Is there a gap in a four-state chain with the moves 01 ↔ 10, 03 ↔ 30 and 23 ↔ 32?

Each site of an infinite chain has the states |0⟩, |1⟩, |2⟩, |3⟩, and H = Σhᵢ, where hᵢ acts on 2 consecutive sites as P₁ + P₂ + P₃ + P₄, with orthogonal projectors on
P₁: 2|01⟩ − |10⟩
P₂: 2|03⟩ − |30⟩
P₃: 3|23⟩ − |32⟩
P₄: |21⟩
Bound Δ, the infimum of the positive spectrum over all finite defects and domain walls between zero-energy states.

All bounds are rounded outwards (lower ones down, upper ones up). The percentage after “at least” comes from the printed bounds, and is rounded down.

The moves conserve the counts N(1), N(2) and N(3). Up to period 3, the repeating patterns on which no term acts are 0, 1, 2, 3, 02, 13, 002, 022, 113 and 133.

Upper bounds. H maps a finite defect in such patterns only to other shapes and positions of it, and any positive level among these is at least Δ (z is the Bloch phase per step, tried at ±1). A search of hundreds of defects for low levels gave these examples:
- …222 111… cannot move. On it H = 1.
- …222 3 222… only hops, in steps of 1. On it 10H = 10 − 3z − 3z⁻¹. At z = 1 this is 2/5.
- …000 1 000… only hops, in steps of 1. On it 5H = 5 − 2z − 2z⁻¹. At z = 1 this is 1/5.

On 3 sites, h₁+h₂ splits the strings on which it acts into connected classes:
001 010 100 (and 5 more with this spectrum): [[4,−2,0], [−2,5,−2], [0,−2,1]]/5, eigenvalues 0, 3/5, 7/5
012 102 (and 1 more with this spectrum): [[4,−2], [−2,1]]/5, eigenvalues 0, 1
021 (and 5 more with this spectrum): 1
023 032 302: [[9,−3,0], [−3,9,−4], [0,−4,2]]/10, characteristic polynomial x(25x² − 50x + 23), eigenvalues 0, (5 − √2)/5, (5 + √2)/5
201 210: [[4,−2], [−2,6]]/5, characteristic polynomial 5x² − 10x + 4, eigenvalues (5 − √5)/5, (5 + √5)/5
203 230 320: [[8,−4,0], [−4,11,−3], [0,−3,1]]/10, characteristic polynomial x(50x² − 100x + 41), eigenvalues 0, (10 − 3√2)/10, (10 + 3√2)/10
223 232 322 (and 1 more with this spectrum): [[9,−3,0], [−3,10,−3], [0,−3,1]]/10, eigenvalues 0, 7/10, 13/10
231 321: [[9,−3], [−3,11]]/10, characteristic polynomial 10x² − 20x + 9, eigenvalues (10 − √10)/10, (10 + √10)/10

Lower bounds. Let εₘ be the least nonzero level of m consecutive terms with open ends. Terms more than 1 apart commute, so their products are ≥ 0, and ‖h‖ ≤ 1. Squaring the block and adding its translates, as Knabe did, then gives Δ ≥ (mεₘ − 1)/(m − 1). Gosset and Mozgunov's weights j(m + 1 − j) on the terms give (35/32)(ε₅ − 1/7) at m = 5. A semidefinite program also finds a γ for which H² − γH splits into positive m-term pieces and positive distant products, so Δ ≥ γ.
m | largest matrix | εₘ ≥ | in the class of | Knabe | Gosset–Mozgunov | unknowns in the program | γ | seconds
2 | 3 | 0.5527 | 201 | 0.1054 | 0.1054 | 4 | 0.199999 | 0.06
3 | 6 | 2/5 | 2001 | 1/10 | 5/36 | – | not run | 0.04
4 | 10 | 0.3301 | 20001 | 0.1068 | 0.154 | – | not run | 0.1
5 | 20 | 0.2920 | 200001 | 0.115 | 0.163 | – | not run | 0.3

A short certificate, checked exactly, is M = {h₁,h₂} + ΣᵢΣ_P aᵢ(P) Pᵢ ≥ 0, where h = ΣP:
projector | a₁, a₂ | 1 − Σa
P₁, P₂ | 2/5, 2/5 | 1/5
P₃, P₄ | 1/2, 3/10 | 1/5
The anticommutators have total weight 1 at distance 1, as in H², and farther terms commute and have products ≥ 0. So the translates of M add up to at most H² − (1/5)H, and Δ ≥ 1/5. On each class of connected states on which a term acts, M is
001 010 100 (and 5 more with this spectrum): [[8,−12,4], [−12,18,−6], [4,−6,2]]/25, eigenvalues 0 (×2), 28/25
012 102: [[8,−4], [−4,2]]/25, eigenvalues 0, 2/5
021 (and 2 more with this spectrum): 3/10
023 032 302: [[27,−33,12], [−33,51,−20], [12,−20,8]]/100, characteristic polynomial x(1250x² − 1075x + 46), eigenvalues 0, 0.0452, 0.815
123 132: [[27,−9], [−9,3]]/100, eigenvalues 0, 3/10
201 210: [[16,−28], [−28,49]]/50, eigenvalues 0, 13/10
203 230 320: [[32,−52,12], [−52,89,−21], [12,−21,5]]/100, characteristic polynomial x(2500x² − 3150x + 41), eigenvalues 0, 0.0132, 1.25
211 (and 2 more with this spectrum): 1/2
223 232 322 (and 1 more with this spectrum): [[27,−36,9], [−36,66,−18], [9,−18,5]]/100, characteristic polynomial x(5000x² − 4900x + 273), eigenvalues 0, 0.0593, 0.921
231 321: [[9,−9], [−9,11]]/20, characteristic polynomial 200x² − 200x + 9, eigenvalues (10 − √82)/20, (10 + √82)/20

The certificate meets the last defect's level, so Δ = 1/5 exactly. The level ε₅ exceeds Δ by at least 46%.